Ising model on the rectangular lattice, with J₁, J₂, J₃, J₅, J₆ and J₇′

The infinite rectangular lattice consists of the integer points (x, y), with metric R² = x² + 2y². Each site has a spin σ = ±1, and H = Σ J σᵢσⱼ, counting each pair once, with couplings labelled by symmetry class.

class | R² | example | pairs per site
1 | 1 | (0,0) to (1,0) | 1
2 | 2 | (0,0) to (0,1) | 1
3 | 3 | (0,0) to (1,1) | 2
5 | 6 | (0,0) to (2,1) | 2
6 | 8 | (0,0) to (0,2) | 1
7′ | 9 | (0,0) to (3,0) | 1

Bound the ground-state energy per site, E₀, for (J₁, J₂, J₃, J₅, J₆, J₇′) = (3, −1, 1, 1, 1, −1), (−20, −4, −14, 8, 9, 2), (−4, −1, −1, 1, −1, 1), (−5, −2, 2, 2, 4, 4), (10, 4, −5, 4, 8, −10), (6, 3, −3, −6, −4, 2), (4, −3, 1, 2, −4, −4) and (−5, 5, 2, −5, 2, 4).

With spatial averages C = ⟨σᵢσⱼ⟩, the energy per site is E = J₁C₁ + J₂C₂ + 2J₃C₃ + 2J₅C₅ + J₆C₆ + J₇′C₇′. An inequality that holds in every state of a small cluster can be averaged over all the cluster's symmetry images. That makes it a linear constraint on these moments in any configuration, periodic or not. Below, a, b, c, … are the values on a cluster's sites, in order, and brackets give the classes of their pairs. Each step adds a constraint that the last optimum violates, and minimizes E again. The steps were picked from a wider search, with the final certificate known.

For (3, −1, 1, 1, 1, −1), E = 3C₁ − C₂ + 2C₃ + 2C₅ + C₆ − C₇′. Term by term, E ≥ −10 at the moments (C₁, C₂, C₃, C₅, C₆, C₇′) = (−1, 1, −1, −1, −1, 1).
On the triangle a (0,0), b (1,0), c (2,1) [ab in class 1; bc in 3; ac in 5], ⟨(a+b+c)²⟩ = 3 + 2C₁ + 2C₃ + 2C₅ ≥ 1, as the sum is odd, so L₁ = 1 + C₁ + C₃ + C₅ ≥ 0. It was −2 at the last optimum; now linear programming gives E ≥ −6 at (−1, 1, −1, 1, −1, 1).
On the straight row a (0,0), b (0,1), c (0,2) [ab, bc in 2; ac in 6], (a−b+c)² ≥ 1 gives L₂ = 1 − 2C₂ + C₆ ≥ 0. It was −2; now E ≥ −5 at (−1, 0, −1, 1, −1, 1).
On (0,0), (3,0), (1,1) [ac in 3; bc in 5; ab in 7′], (a−b+c)² ≥ 1 gives L₃ = 1 + C₃ − C₅ − C₇′ ≥ 0. It was −2, but (−1, 0, 0, 0, −1, 1) still reaches −5.
On the straight row a (2,0), b (−1,0), c (0,0), d (1,0) [bc, cd, da in 1; ab in 7′], one of a = b, b ≠ c, c ≠ d, d ≠ a must fail. Their failure rates obey (1 − C₇′)/2 + 3(1 + C₁)/2 ≥ 1, or L₄ = 2 + 3C₁ − C₇′ ≥ 0. It was −2; now E ≥ −13/3 at (−1/3, 0, −1/3, −1/3, −1, 1).
On (0,0), (2,1), (0,2) [ab, bc in 5; ac in 6], (a+b+c)² ≥ 1 gives L₅ = 1 + 2C₅ + C₆ ≥ 0. It was −2/3; now E ≥ −4 at (−1/2, 0, −1/2, 0, −1, 1/2).
The certificate is E + 4 = (3/2)L₁ + (1/2)L₂ + (1/2)L₃ + (1/2)L₄ + (1/2)L₅, in which no term is negative. From above, a search of periodic cells suggests σ = −1 only where 2x − y ≡ 0, 1, 2 mod 6 (6-site cell). Per cell 4 of 6, 2 of 6, 8 of 12, 8 of 12, 4 of 6 and 0 of 6 pairs are antiparallel, and the moments are (−1/3, 1/3, −1/3, −1/3, −1/3, 1), so E₀ = −4.
Relative to the ordering energy (a uniformly random configuration’s energy minus this one’s), 4, the gap went 150%, 50%, 25%, 25%, 8.3%, 0, and dropping one constraint reopens it to 50% (L₁), 25% (L₂), 8.3% (L₃), 25% (L₄) or 8.3% (L₅). The simpler choice of σ = −1 only where x ≡ 0 mod 3 (3-site cell) has moments (−1/3, 1, −1/3, −1/3, 1, 1), so the certificate's nonzero term is L₅ = 4/3, and it lies (1/2)·(4/3) = 2/3 above the lower bound.

For (−20, −4, −14, 8, 9, 2), E = −20C₁ − 4C₂ − 28C₃ + 16C₅ + 9C₆ + 2C₇′. With L₁ to L₅, E ≥ −61 at (1, 1, 1, −1, 1, −1).
On the sites of L₁, (a−b+c)² ≥ 1 gives L₆ = 1 − C₁ − C₃ + C₅ ≥ 0. It was −2; now E ≥ −43 at (1, 0, 1, 1, −1, −1).
On (0,0), (1,1), (0,2) [ab, bc in 3; ac in 6], (a−b+c)² ≥ 1 gives L₇ = 1 − 2C₃ + C₆ ≥ 0. It was −2; now E ≥ −31 at (1, 0, 0, 0, −1, −1).
On the straight row a (2,0), b (1,0), c (0,0), d (−1,0) [ab, bc, cd in 1; da in 7′], one of a = b, b = c, c = d, d ≠ a must fail. Their failure rates obey 3(1 − C₁)/2 + (1 + C₇′)/2 ≥ 1, or L₈ = 2 − 3C₁ + C₇′ ≥ 0. It was −2; now E ≥ −83/3 at (1/3, 1/3, 1/3, −1/3, −1/3, −1).
The certificate is E + 83/3 = 2L₂ + (1/2)L₅ + 15L₆ + (13/2)L₇ + (5/3)L₈ + (1/3)(1 + C₇′). Take σ = −1 only where x − y ≡ 0, 1, 2 mod 6 (6-site cell). Per cell 2 of 6, 2 of 6, 4 of 12, 8 of 12, 4 of 6 and 6 of 6 pairs are antiparallel, which matches the optimum, so E₀ = −83/3.
Relative to the ordering energy, 83/3, the gap went 120%, 55%, 12%, 0, and dropping one constraint reopens it to 12% (L₂), 2.4% (L₅), 106% (L₆), 46% (L₇) or 12% (L₈). For general couplings the multipliers are −J₂/2 on L₂, (J₂ + 2J₃ + 2J₅ + 2J₆)/4 on L₅, (2J₅ − J₂ − 2J₃ − 2J₆)/2 on L₆, (J₂ − 2J₃ − 2J₅ + 2J₆)/4 on L₇, (J₂ + 2J₃ + 2J₆ − 2J₁ − 2J₅)/6 on L₈ and (2J₁ − J₂ − 2J₃ + 2J₅ − 2J₆ + 6J₇′)/6 on (1 + C₇′). Varying J₂ alone, the proof holds for −6 ≤ J₂ ≤ −2. Above −2 the structure is beaten by σ = −1 only where y ≡ 0, 1 mod 4 (4-site cell), with moments (1, 0, 0, 0, −1, 1).

For (−4, −1, −1, 1, −1, 1), E = −4C₁ − C₂ − 2C₃ + 2C₅ − C₆ + C₇′. With L₁ to L₈, E ≥ −17/3 at (1/3, 1, 1, 1/3, 1, −1).
The certificate is E + 17/3 = 2L₆ + (2/3)L₈ + (1 − C₂) + (1 − C₆) + (1/3)(1 + C₇′). Take σ = −1 only where x ≡ 0, 1, 2 mod 6 (6-site cell). Per cell 2 of 6, 0 of 6, 4 of 12, 8 of 12, 0 of 6 and 6 of 6 pairs are antiparallel, and the moments are (1/3, 1, 1/3, −1/3, 1, −1), so E₀ = −17/3.
Relative to the ordering energy, 17/3, dropping one constraint reopens the gap to 59% (L₆) or 24% (L₈). The simpler choice of σ = +1 everywhere has moments (1, 1, 1, 1, 1, 1), so the certificate's nonzero term is 1 + C₇′ = 2, and it lies (1/3)·2 = 2/3 above the lower bound.

For (−5, −2, 2, 2, 4, 4), E = −5C₁ − 2C₂ + 4C₃ + 4C₅ + 4C₆ + 4C₇′. With L₁ to L₈, E ≥ −41/3 at (1/3, 0, −1, 0, −1, −1).
On the sites of L₃, (a+b+c)² ≥ 1 gives L₉ = 1 + C₃ + C₅ + C₇′ ≥ 0. It was −1; now E ≥ −34/3 at (2/3, 0, −1, 0, −1, 0).
On the sites of L₇, (a+b+c)² ≥ 1 gives L₁₀ = 1 + 2C₃ + C₆ ≥ 0. It was −2; now E ≥ −29/3 at (1/3, 0, 0, 0, −1, −1).
The certificate is E + 29/3 = L₂ + (3/2)L₅ + (5/3)L₈ + L₉ + (3/2)L₁₀ + (4/3)(1 + C₇′). Take σ = −1 only where 2x + 3y ≡ 0, 1, 2, 3, 4, 5 mod 12 (12-site cell). Per cell 4 of 12, 6 of 12, 12 of 24, 12 of 24, 12 of 12 and 12 of 12 pairs are antiparallel, which matches the optimum, so E₀ = −29/3.
Relative to the ordering energy, 29/3, the gap went 41%, 17%, 0, and dropping one constraint reopens it to 21% (L₂), 8.6% (L₅), 34% (L₈), 14% (L₉) or 17% (L₁₀). As C₅ = (1/4)L₅ + (1/2)L₉ − (1/4)L₁₀ − (1/2)(1 + C₇′), any configuration within ε of E₀ has −(3/8)ε ≤ C₅ ≤ (1/2)ε.

For (10, 4, −5, 4, 8, −10), E = 10C₁ + 4C₂ − 10C₃ + 8C₅ + 8C₆ − 10C₇′. With L₁ to L₁₀, E ≥ −80/3 at (−1/3, −1, 2/3, −2/3, 1/3, 1).
On the sites of L₃, (b+c−a)² ≥ 1 gives L₁₁ = 1 − C₃ + C₅ − C₇′ ≥ 0. It was −4/3; now E ≥ −76/3 at (−1/3, −1, 0, 0, −1, 1).
On the sites of L₂, (a+b+c)² ≥ 1 gives L₁₂ = 1 + 2C₂ + C₆ ≥ 0. It was −2; now E ≥ −64/3 at (−1/3, 0, 0, 0, −1, 1).
The certificate is E + 64/3 = (10/3)L₄ + (5/2)L₅ + (7/2)L₇ + 3L₁₁ + 2L₁₂ + (11/3)(1 − C₇′). Take σ = −1 only where 4x + 3y ≡ 0, 1, 2, 3, 4, 5 mod 12 (12-site cell). Per cell 8 of 12, 6 of 12, 12 of 24, 12 of 24, 12 of 12 and 0 of 12 pairs are antiparallel, which matches the optimum, so E₀ = −64/3.
Relative to the ordering energy, 64/3, the gap went 25%, 19%, 0, and dropping one constraint reopens it to 31% (L₄), 3.1% (L₅), 16% (L₇), 19% (L₁₁) or 19% (L₁₂). For general couplings the multipliers are J₁/3 on L₄, (2J₃ + 2J₅ + 2J₆ − J₂)/4 on L₅, (2J₆ − J₂ − 2J₃ − 2J₅)/4 on L₇, (J₂ − 2J₃ + 2J₅ − 2J₆)/2 on L₁₁, J₂/2 on L₁₂ and (6J₃ + 6J₆ − 2J₁ − 3J₂ − 6J₅ − 6J₇′)/6 on (1 − C₇′). Varying J₃ alone, the proof holds for −26/3 ≤ J₃ ≤ −2. Below −26/3 the structure is beaten by σ = −1 only where x + y ≡ 0 mod 2 (2-site cell), with moments (−1, −1, 1, −1, 1, −1).

For (6, 3, −3, −6, −4, 2), E = 6C₁ + 3C₂ − 6C₃ − 12C₅ − 4C₆ + 2C₇′. With L₁ to L₁₂, E ≥ −33 at (−1, −1, 1, 1, 1, −1).
On the sites of L₁, (a+b−c)² ≥ 1 gives L₁₃ = 1 + C₁ − C₃ − C₅ ≥ 0. It was −2; now E ≥ −21 at (−1, −1, −1, 1, 1, −1).
On (0,0), (1,0), (0,1) [ab in 1; ac in 2; bc in 3], (a+b+c)² ≥ 1 gives L₁₄ = 1 + C₁ + C₂ + C₃ ≥ 0. It was −2, but (0, −1, 0, 1, 1, −1) still reaches −21.
On the sites of L₃, (a+b−c)² ≥ 1 gives L₁₅ = 1 − C₃ − C₅ + C₇′ ≥ 0. It was −1; now E ≥ −19 at (0, −1, 0, 1, 1, 0).
The certificate is E + 19 = 5L₁₃ + L₁₄ + 2L₁₅ + 2(1 + C₂) + 5(1 − C₅) + 4(1 − C₆). Take σ = −1 only where x + 2y ≡ 0, 1 mod 4 (4-site cell). Per cell 2 of 4, 4 of 4, 4 of 8, 0 of 8, 0 of 4 and 2 of 4 pairs are antiparallel, which matches the optimum, so E₀ = −19.
Relative to the ordering energy, 19, the gap went 74%, 11%, 11%, 0, and dropping one constraint reopens it to 32% (L₁₃), 11% (L₁₄) or 11% (L₁₅). As C₇′ = −(1/2)L₁₃ + (1/2)L₁₄ + L₁₅ − (1/2)(1 + C₂) − (1/2)(1 − C₅), any configuration within ε of E₀ has −(1/4)ε ≤ C₇′ ≤ (1/2)ε.

For (4, −3, 1, 2, −4, −4), E = 4C₁ − 3C₂ + 2C₃ + 4C₅ − 4C₆ − 4C₇′. With L₁ to L₁₅, E ≥ −43/3 at (−1/3, 1, −1/3, −1/3, 1, 1).
The certificate is E + 43/3 = 3L₁ + (1/3)L₄ + L₁₁ + 3(1 − C₂) + 4(1 − C₆) + (8/3)(1 − C₇′). Take σ = −1 only where x ≡ 0 mod 3 (3-site cell). Per cell 2 of 3, 0 of 3, 4 of 6, 4 of 6, 0 of 3 and 0 of 3 pairs are antiparallel, which matches the optimum, so E₀ = −43/3.
Relative to the ordering energy, 43/3, dropping one constraint reopens the gap to 28% (L₁), 4.7% (L₄) or 9.3% (L₁₁). For general couplings the multipliers are J₃ + J₅ on L₁, (J₁ − J₃ − J₅)/3 on L₄, J₅ − J₃ on L₁₁, −J₂ on (1 − C₂), −J₆ on (1 − C₆) and (4J₃ − J₁ − 2J₅ − 3J₇′)/3 on (1 − C₇′). Varying J₂ alone, the proof holds for J₂ ≤ 0.

For (−5, 5, 2, −5, 2, 4), E = −5C₁ + 5C₂ + 4C₃ − 10C₅ + 2C₆ + 4C₇′. With L₁ to L₁₅, E ≥ −144/7 at (3/7, −5/7, −5/7, 1, 3/7, −5/7).
On the sites of L₁, (b+c−a)² ≥ 1 gives L₁₆ = 1 − C₁ + C₃ − C₅ ≥ 0. It was −8/7; now E ≥ −27/2 at (0, −1/2, −1/2, 1/2, 0, −1).
On a (0,−1), b (−1,0), c (0,0), d (1,0), e (2,0), f (0,1) [bc, cd, de in 1; ac, cf in 2; ab, ad, bf, df in 3; bd, ce in a further class 4, with R² = 4; ae, ef in 5; af in 6; be in 7′], ⟨(2a+b+c+d−e+f)²⟩ = 9 + 2C₁ + 6C₂ + 12C₃ − 6C₅ + 4C₆ − 2C₇′ ≥ 1, so L₁₇ = 4 + C₁ + 3C₂ + 6C₃ − 3C₅ + 2C₆ − C₇′ ≥ 0. It was −1; now E ≥ −94/7 at (1/7, −5/7, −3/7, 3/7, 3/7, −1).
On a (0,−1), b (−1,0), c (0,0), d (1,0), e (2,0), f (0,1), add these lines, whose means follow the arrows:
  bc + cd − de → C₁
  ac + cf → 2C₂
  ad + df → 2C₃
  −(ae + ef) → −2C₅
  af → C₆
  be → C₇′
Over 2⁶ states the least sum is −3, so L₁₈ = 3 + C₁ + 2C₂ + 2C₃ − 2C₅ + C₆ + C₇′ ≥ 0. It was −4/7; now E ≥ −40/3 at (1/3, −1, −1/3, 1/3, 1, −1).
The certificate is E + 40/3 = (11/6)L₁₂ + L₁₄ + (7/2)L₁₅ + (37/6)L₁₆ + (1/6)L₁₈ + (1/3)(1 + C₇′). Take σ = −1 only where x + 3y ≡ 0, 1, 2 mod 6 (6-site cell). Per cell 2 of 6, 6 of 6, 8 of 12, 4 of 12, 0 of 6 and 6 of 6 pairs are antiparallel, which matches the optimum, so E₀ = −40/3.
Relative to the ordering energy, 40/3, the gap went 54%, 1.3%, 0.71%, 0, and dropping one constraint reopens it to 14% (L₁₂), 30% (L₁₅), 28% (L₁₆) or 0.71% (L₁₈). Dropping just L₁₄ costs nothing. The simpler choice of σ = −1 only where x + 2y ≡ 0, 1 mod 4 (4-site cell) has moments (0, −1, 0, 1, 1, 0), so the certificate's nonzero term is 1 + C₇′ = 1, and it lies (1/3)·1 = 1/3 above the lower bound.

The searches whose results were kept took 0.8 s.